Barta bounds for the even (2,0) level of charges 1 and 1 in a plane at R = 8

An electron in ℝ² has H = −½Δ − 1/r_A − 1/r_B in atomic units, with A and B fixed 8 apart. With ξ = (r_A+r_B)/8 and η = (r_B−r_A)/8, the even (2,0) state is f(ξ)g(η), where f has 2 nodes and g has no node. We enclose its energy E without any integral.

Bounds are rounded outwards (lower ones down, upper ones up). Gaps come from the printed bounds.

For E = −(1/32)p², 2r_Ar_B(H−E) acts on fg as the sum of
X = −(ξ²−1)∂² − ξ∂ + p²(ξ²−1) − 16ξ and Y = −(1−η²)∂² + η∂ + p²(1−η²).
X's third eigenvalue α and Y's lowest β grow with p and cancel at this level, so α + β ≥ 0 at some p proves E ≥ −(1/32)p². Barta's inequality, applied between the nodes, keeps them within the ranges of Xf/f and Yg/g for trial functions with the right numbers of nodes. These ratios have poles unless Xf and Yg vanish at the nodes.

From below, take p = 2.2, t = (ξ−1)/(ξ+1) in [0,1), and f = (ξ+1)^(3.137) e^(−2.2ξ)h(t). Then Xf/f has the term (4.4×3.637 − 16)ξ ≥ 0.0028, and the rest is −15.3713 − 8.2723t − [t(1−t)²h″ + (0.5 − 4.526t − 4.774t²)h′]/h. Put h = (t−0.0414)(t−0.2882)exp(∫v dt) with v ≈ 0.0490 + 0.0395t, which makes Xf vanish at 0.0414 and 0.2882. That makes the rest
−1.5836 − 0.3174t + 0.5859t² − 0.0051t³ − 0.0007t⁴ − 0.0016t⁵,
whose turning and end values are −1.5836 at t = 0, −1.6267 at 0.27 and −1.3225 at 1. Adding the ξ term's 0.0028, α ≥ −1.624.
Put g = exp(∫v dη) with v = 2.41η − 0.7η³. Then Yg/g = 4.84 − 4.84η² − (1−η²)(2.41 + 3.7081η² − 3.374η⁴ + 0.49η⁶) + η(2.41η − 0.7η³)
= 2.43 − 3.7281η² + 6.3821η⁴ − 3.864η⁶ + 0.49η⁸,
whose turning and end values are 2.4300 at η = 0, 1.7091 at ±0.71, 1.7555 at ±0.91 and 1.7100 at ±1. So β ≥ 1.709, α + β ≥ 0.085, and E ≥ −(1/32)(2.2)² ≥ −0.1513. Here and below, coefficients are shown rounded, but each step and value uses the exact ones.

From above, take p = 2.175, and f = (ξ+1)^(3.178) e^(−2.175ξ)h(t). Then Xf/f has the term (4.35×3.678 − 16)ξ ≤ −0.0007, and the rest is −15.4133 − 8.5107t − [t(1−t)²h″ + (0.5 − 4.344t − 4.856t²)h′]/h. Put h = (t−0.0426)(t−0.2929)exp(∫v dt) with v ≈ 0.0771 − 0.0443t, which makes Xf vanish at 0.0426 and 0.2929. That makes the rest
−2.0077 + 0.2877t − 0.5215t² − 0.0152t³ + 0.0108t⁴ − 0.0020t⁵,
whose turning and end values are −2.0077 at t = 0, −1.9683 at 0.27 and −2.2480 at 1. Adding the ξ term's −0.0007, α ≤ −1.968.
Put g = exp(∫v dη) with v = 2.866η − 1.079η³. Then Yg/g = 4.7306 − 4.7306η² − (1−η²)(2.866 + 4.9770η² − 6.1848η⁴ + 1.1642η⁶) + η(2.866η − 1.079η³)
= 1.8646 − 3.9756η² + 10.0828η⁴ − 7.3491η⁶ + 1.1642η⁸,
whose turning and end values are 1.8646 at η = 0, 1.3877 at ±0.52, 1.8653 at ±0.93 and 1.7870 at ±1. So β ≤ 1.866, α + β ≤ −0.102, and E ≤ −(1/32)(2.175)² ≤ −0.1478.

At p = 2.2, α's floor −1.624 becomes −6.12 with the node 0.0414 at 0.0314, −44.77 with the node 0.0414 at 0.0514, −19.96 with the node 0.2882 at 0.2782 and −2.82 with the node 0.2882 at 0.2982. At p = 2.2, β's floor 1.709 becomes −0.70 without the coefficient 2.41 and 0.96 without the coefficient −0.7. Without (ξ+1)^(3.137), Xf/f would fall like −13.8ξ and give no bound.

Tuning p, the nodes and the polynomials in the two exponents, of the listed degrees in t and η, gives these bounds on E. It starts from a fit to the finite-difference results below. The slack is how far the floors lie under α and β at the true p.
degrees | lower | upper | gap/(−E) | slack under α, β | time
2, 0 | −0.166 | −0.130 | 24% | 9×10⁻⁵, 2 | 90 ms
2, 2 | −0.1519 | −0.1449 | 4.7% | 9×10⁻⁵, 0.3 | 0.1 s
3, 4 | −0.1504 | −0.1488 | 1.1% | <10⁻⁶, 0.07 | 0.1 s
3, 6 | −0.14995 | −0.14958 | 0.25% | <10⁻⁶, 0.02 | 0.1 s
4, 8 | −0.149833 | −0.149747 | 0.057% | <10⁻⁶, 0.005 | 0.1 s
5, 12 | −0.1497947 | −0.1497902 | 0.0030% | <10⁻⁶, 0.0003 | 0.1 s
6, 16 | −0.14979254 | −0.14979233 | 0.00014% | <10⁻⁶, 1×10⁻⁵ | 0.2 s

Finite differences, uncertified, give E ≈ −0.149792 and α = −β ≈ −1.765, with f vanishing at t ≈ 0.042 and 0.290. At degree 4, the best Yg/g touches its floor at ±0.71 (weight 0.50) and ±1.00 (weight 0.50), the weights being the Lagrange multipliers of the search for the highest floor. As a distribution these have ⟨η²⟩ = 0.75, against the true 0.74.